A strict-correlation bound on the ground state of six electrons hopping on 6 sites of a honeycomb lattice

A finite lattice model has six spin-½ electrons, at most two per site. Along two unit vectors at 60°, the sites are A (2,0), B (3,0), C (0,1), D (1,1), E (1,2), F (0,3):

     A B
  C D
     E
    F

The screened pair energy 200 exp(−r/2)/r is rounded to w = 121, 49, 37, 20, 15 at squared distances r² = 1, 3, 4, 7, 9. A pair on one site has w = 180. A trap 12r² around D gives the rounded site energies v = A 12, B 36, C 12, D 0, E 12, F 36. With n_i counting the particles on site i, the Hamiltonian is Ĥ = T + Σ v_i n_i + W, where W is the total repulsion and T hops with amplitude −t = −30 along the bonds AB, AD, CD, DE, EF. E₀ is its lowest eigenvalue.

Bounds are rounded outwards (lower ones down, upper ones up). Gaps come from the printed numbers.

The pair energies are
    A   B   C   D   E   F
A 180 121  49 121  49  20
B     180  20  49  37  15
C         180 121  49  37
D             180 121  49
E                 180 121
F                     180

Upper bounds. Without hopping, the best configuration (list of occupied sites) is ABCCEF, with repulsion 853 and site energy 120, so E₀ ≤ 973. A trial vector from diagonalizing 400 states of least |S_z| gives E₀ ≤ 853.37, with ⟨n⟩ = A 0.64, B 1.37, C 1.73, D 0.28, E 0.60, F 1.39 (rounding makes them total 6.01). Gaps are relative to the 119.63 that hopping gains.

Lower bounds. For any potential u, Ĥ = (T + Σ (v_i + u_i) n_i) + (W − Σ u_i n_i). The first part describes free fermions, and is at least the sum of its lowest filled levels, which are rounded down here. The second is classical, and is at least its minimum over the 141 configurations.
1. Take u = 0. The filled levels sum to −2·49.73 − 2·8.32 + 2·2.79 = −110.52. The classical minimum is 828, at BBCCFF. So E₀ ≥ 717.48 (gap 114%).
2. Take u = −v, which leaves bare hopping. The filled levels sum to −2·57.96 − 2·30.00 − 2·15.53 = −206.98. The classical minimum is 853 + 120 = 973, at ABCCEF. So E₀ ≥ 766.02 (gap 73%).
3. Take the mean field of the trial occupations, Σ_{j≠i} w_ij ⟨n_j⟩ + 90⟨n_i⟩, rounded and shifted: u = (107, 0, 37, 228, 131, 17). The filled levels sum to 2·25.70 + 2·42.15 + 2·45.12 = 225.94. The classical minimum is 979 − 520 = 459, at ABCDEF. So E₀ ≥ 684.94 (gap 141%).
4. Maximize over u, which is Kohn–Sham theory with the strictly correlated functional, and round: u = (49, 0, 24, 120, 49, 0). The filled levels sum to 2·7.37 + 2·16.00 + 2·28.10 = 102.94. The classical minimum is 853 − 146 = 707, at ABCCEF (tied with BBCDFF). So E₀ ≥ 809.94 (gap 36%).

Before u is rounded, mixtures of the free ground states and of the classical minima share one density, A 0.69, B 1.31, C 1.69, D 0.31, E 0.69, F 1.31 (uncertified). The determinant of the filled levels is itself a trial state, with energy at most 870.7. The gap of 43.43 has two sources: the trial vector lies 10.29 above step 4's sum of levels and 33.14 above its classical minimum. Eight of the vector's likeliest configurations are
configuration | repulsion W | Σu | W − Σu above its minimum | probability
ABCCEF | 853 | 146 | 0 | 0.236
ABCCFF | 837 | 97 | 33 | 0.160
BBCCEF | 837 | 97 | 33 | 0.155
BBCCFF | 828 | 48 | 73 | 0.097
BBCDFF | 851 | 144 | 0 | 0.064
ABCDFF | 903 | 193 | 3 | 0.061
BBCDEF | 920 | 193 | 20 | 0.048
ABCDEF | 979 | 242 | 30 | 0.043

Changing the hopping, with u optimized anew and each gap relative to that hopping's gain:
t | E₀ ≥, with u = 0 | E₀ ≥, best u | E₀ ≤ | gap
2 | 873.6 | 964.53 | 970.99 | 321%
8 | 850.4 | 934.66 | 953.66 | 98%
20 | 781.6 | 867.53 | 903.22 | 51%
30 | 717.4 | 809.94 | 853.37 | 36%
80 | 379.5 | 501.97 | 559.81 | 14%
200 | −445.7 | −306.25 | −228.77 | 6.4%